Anticommutation bounds for Ising bonds with mixed axes on a 15-site fragment of the kagome lattice

With Pauli matrices X, Y, Z on 15 sites, H is the sum of
−XᵢXⱼ on i–j = 3–5, 4–8, 11–12
−2ZᵢZⱼ on i–j = 5–6, 6–7, 6–9, 7–8, 7–9, 9–11, 9–12, 10–11, 11–14, 12–13, 12–15
−YᵢYⱼ on i–j = 1–3, 2–4, 3–6, 4–7, 10–14, 13–15
Bound its lowest eigenvalue E₀.

Bounds, including those on the stars' eigenvalues, are rounded outwards (lower ones down, upper ones up). Percentages come from the printed bounds.

The 20 terms alone give E₀ ≥ −9×1 − 11×2 = −31. If strings P anticommute in pairs, (Σ cP)² = Σ c². Split H into such groups, and add up their minima:
  −X₃X₅ − 2Z₅Z₆ − Y₃Y₆ ≥ −√6
  −X₄X₈ − 2Z₇Z₈ − Y₄Y₇ ≥ −√6
  −X₁₁X₁₂ − 2Z₉Z₁₁ ≥ −√5
  −2Z₁₀Z₁₁ − Y₁₀Y₁₄ ≥ −√5
  −2Z₁₂Z₁₃ − Y₁₃Y₁₅ ≥ −√5
  the 8 terms left, one by one, ≥ −14
So E₀ ≥ −2×√6 − 3×√5 − 6×2 − 2×1 ≥ −25.608.

Halving some terms between two groups does better:
  −0.5X₃X₅ − 2Z₅Z₆ − 0.5Y₃Y₆ ≥ −√4.5
  −0.5X₃X₅ − Y₁Y₃ ≥ −√1.25
  −0.5X₄X₈ − 2Z₇Z₈ − 0.5Y₄Y₇ ≥ −√4.5
  −0.5X₄X₈ − Y₂Y₄ ≥ −√1.25
  −0.5X₁₁X₁₂ − 2Z₉Z₁₁ ≥ −√4.25
  −0.5X₁₁X₁₂ − 2Z₉Z₁₂ ≥ −√4.25
  −2Z₆Z₇ − 0.5Y₃Y₆ ≥ −√4.25
  −2Z₆Z₉ ≥ −2
  −2Z₇Z₉ − 0.5Y₄Y₇ ≥ −√4.25
  −2Z₁₀Z₁₁ − 0.5Y₁₀Y₁₄ ≥ −√4.25
  −2Z₁₁Z₁₄ − 0.5Y₁₀Y₁₄ ≥ −√4.25
  −2Z₁₂Z₁₃ − 0.5Y₁₃Y₁₅ ≥ −√4.25
  −2Z₁₂Z₁₅ − 0.5Y₁₃Y₁₅ ≥ −√4.25
So E₀ ≥ −2×√4.5 − 2×√1.25 − 8×√4.25 − 2 ≥ −24.972.

Or split H into stars, each with half of each of one site's bonds. Their lowest eigenvalues are at least −0.5 for {1,2}, −1.119 for {3,4,5,8,10,13,14,15}, −3.042 for {6,7,11,12} and −4 for {9}, so E₀ ≥ −26.12.

From above, take a stabilizer state with Z₅Z₆ = Z₆Z₇ = Z₆Z₉ = Z₇Z₈ = Z₉Z₁₁ = Z₉Z₁₂ = Z₁₀Z₁₁ = Z₁₁Z₁₄ = Z₁₂Z₁₃ = Z₁₂Z₁₅ = Y₁Y₃ = Y₂Y₄ = +1. Then Z₇Z₉ = Z₆Z₇·Z₆Z₉ = +1. The other 7 terms average 0, as each anticommutes with one of these (X₃X₅ with Z₅Z₆, X₄X₈ with Z₇Z₈, X₁₁X₁₂ with Z₉Z₁₁, Y₃Y₆ with Z₅Z₆, Y₄Y₇ with Z₆Z₇, Y₁₀Y₁₄ with Z₁₀Z₁₁, Y₁₃Y₁₅ with Z₁₂Z₁₃). So E₀ ≤ −11×2 − 2×1 = −24.

A Lanczos vector on 32,768 states certifies E₀ ≤ −24.77502. Relative to that upper bound, the groups are 0.80% off, the stars 5.4% and the stabilizer state 3.1%. A moment bound minimizes ⟨H⟩ requiring only ⟨O†O⟩ ≥ 0, for O in the span of 1 and:
  the 45 single Paulis (25 moments after symmetry): no gain over −31
  the 20 terms, knowing only which anticommute (Lovász): E₀ ≥ −24.888, 0.46% off
  the terms, with their true products (66 moments): E₀ ≥ −24.865, 0.36% off
  + all strings on a site or bond (140 moments, 0.1 s): E₀ ≥ −24.817, 0.17% off
  + products of touching terms (248 moments, 0.3 s): E₀ ≥ −24.77503, <0.001% off
  + products of any two terms (945 moments, 3 s): E₀ ≥ −24.77503, <0.001% off

Uncertified means of each type of term:
term | Lovász | last relaxation | a ground state
XX | 0.289 | 0.236 | 0.236
ZZ | 0.966 | 0.971 | 0.971
YY | 0.462 | 0.451 | 0.451